A particle in a wavy disc with the harmonics 5 and 6

A hard wall follows (0.6ρ cos t, ρ sin t), with ρ = 1 + 0.05 cos 5t + 0.02 cos 6t. Bound the lowest eigenvalue λ of the continuum −∇² inside.

Bounds, including those on the sums u and v, are rounded outwards (lower ones down, upper ones up). Percentages come from the printed bounds.

The area is 0.60087π, so Faber–Krahn gives λ ≥ 9.624. In polar coordinates, these two sums solve −∇²ψ = k²ψ exactly, for k = 3.28 and 3.35:

u = J₀(3.28r) + 0.03 J₁(3.28r) cos θ − 0.67 J₂(3.28r) cos 2θ + 0.29 J₃(3.28r) cos 3θ + 0.45 J₄(3.28r) cos 4θ + 2.3 J₅(3.28r) cos 5θ + 4.1 J₆(3.28r) cos 6θ
v = J₀(3.35r) + 0.01 J₁(3.35r) cos θ − 0.63 J₂(3.35r) cos 2θ + 0.31 J₃(3.35r) cos 3θ + 0.41 J₄(3.35r) cos 4θ + 2 J₅(3.35r) cos 5θ + 3.1 J₆(3.35r) cos 6θ

Along the part of the wall that symmetry doesn't repeat, with each term rounded to four decimals and left out if that gives zero:

t | r, θ | u on the wall | v on the wall
0° | 0.642, 0.0° | 0.1633 + 0.0170 − 0.2518 + 0.0424 + 0.0184 + 0.0206 + 0.0066 = 0.0165 | 0.1379 + 0.0056 − 0.2427 + 0.0477 + 0.0180 + 0.0197 + 0.0056 = −0.0082
15° | 0.643, 24.1° | 0.1616 + 0.0155 − 0.1684 + 0.0130 − 0.0020 − 0.0105 − 0.0054 = 0.0038 | 0.1362 + 0.0051 − 0.1622 + 0.0146 − 0.0020 − 0.0100 − 0.0046 = −0.0229
30° | 0.675, 43.9° | 0.1018 + 0.0120 − 0.0103 − 0.0318 − 0.0219 − 0.0200 − 0.0010 = 0.0288 | 0.0757 + 0.0039 − 0.0099 − 0.0357 − 0.0215 − 0.0192 − 0.0009 = −0.0076
45° | 0.795, 59.0° | −0.1011 + 0.0072 + 0.1450 − 0.0686 − 0.0213 + 0.0231 + 0.0218 = 0.0061 | −0.1267 + 0.0023 + 0.1382 − 0.0766 − 0.0208 + 0.0220 + 0.0185 = −0.0431
60° | 0.958, 70.9° | −0.3042 + 0.0028 + 0.2555 − 0.0814 + 0.0160 + 0.1193 + 0.0249 = 0.0329 | −0.3224 + 0.0008 + 0.2392 − 0.0899 + 0.0155 + 0.1132 + 0.0210 = −0.0226
75° | 1.026, 80.9° | −0.3576 + 0.0009 + 0.3010 − 0.0491 + 0.0664 + 0.1132 − 0.0491 = 0.0257 | −0.3704 + 0.0003 + 0.2788 − 0.0540 + 0.0641 + 0.1070 − 0.0413 = −0.0155
90° | 0.980, 90.0° | −0.3239 + 0.3235 + 0.0728 − 0.0673 = 0.0051 | −0.3405 + 0.3019 + 0.0704 − 0.0568 = −0.0250
105° | 0.931, 99.1° | −0.2778 − 0.0015 + 0.3095 + 0.0425 + 0.0504 − 0.0763 − 0.0296 = 0.0172 | −0.2977 − 0.0005 + 0.2907 + 0.0470 + 0.0488 − 0.0724 − 0.0250 = −0.0091
120° | 0.912, 109.1° | −0.2570 − 0.0034 + 0.2558 + 0.0751 + 0.0138 − 0.0973 + 0.0192 = 0.0062 | −0.2781 − 0.0010 + 0.2408 + 0.0832 + 0.0134 − 0.0924 + 0.0162 = −0.0179
135° | 0.854, 121.0° | −0.1852 − 0.0063 + 0.1506 + 0.0790 − 0.0268 − 0.0314 + 0.0321 = 0.0120 | −0.2091 − 0.0020 + 0.1427 + 0.0879 − 0.0260 − 0.0299 + 0.0272 = −0.0092
150° | 0.738, 136.1° | −0.0080 − 0.0111 − 0.0112 + 0.0389 − 0.0297 + 0.0299 − 0.0017 = 0.0071 | −0.0344 − 0.0036 − 0.0107 + 0.0436 − 0.0290 + 0.0286 − 0.0014 = −0.0069
165° | 0.627, 155.9° | 0.1923 − 0.0157 − 0.1632 − 0.0122 − 0.0018 + 0.0093 − 0.0047 = 0.0040 | 0.1673 − 0.0052 − 0.1574 − 0.0138 − 0.0018 + 0.0089 − 0.0040 = −0.0060
180° | 0.582, 180.0° | 0.2766 − 0.0174 − 0.2225 − 0.0333 + 0.0129 − 0.0130 + 0.0038 = 0.0071 | 0.2530 − 0.0058 − 0.2151 − 0.0375 + 0.0127 − 0.0125 + 0.0032 = −0.0020

A fine grid with a bound on the second derivative proves u ≥ 0.0033 and v ≤ −0.0019 on the whole wall. As v(0) = 1, a nodal domain of v lies inside, so λ ≤ 3.35² = 11.2225. If u were negative somewhere inside, that nodal domain would have the level 3.28², and so by Faber–Krahn an area of at least 0.5375π. For r ≤ 0.3, |Jₘ(x)| ≤ (x/2)ᵐ/m! gives u ≥ J₀(0.984) − 0.104 > 0. The remaining area 0.51087π is too small. So u is positive, and by Barta λ ≥ 3.28² = 10.7584. Linear programs for the coefficients, which must leave a margin for the gaps in the grid, give:

highest order | lower | upper | gap/upper | time
0 | 5.4 | 17.1 | 68% | 0.2 s
1 | 5.8 | 15.5 | 63% | 0.3 s
2 | 9.8 | 12.1 | 19% | 0.3 s
4 | 9.9 | 11.8 | 16% | 0.4 s
7 | 10.83 | 11.10 | 2.4% | 0.6 s
11 | 10.920 | 11.007 | 0.79% | 0.9 s
17 | 10.947 | 10.980 | 0.30% | 1.3 s

The best lower bound, 10.947, beats Faber–Krahn by 14%.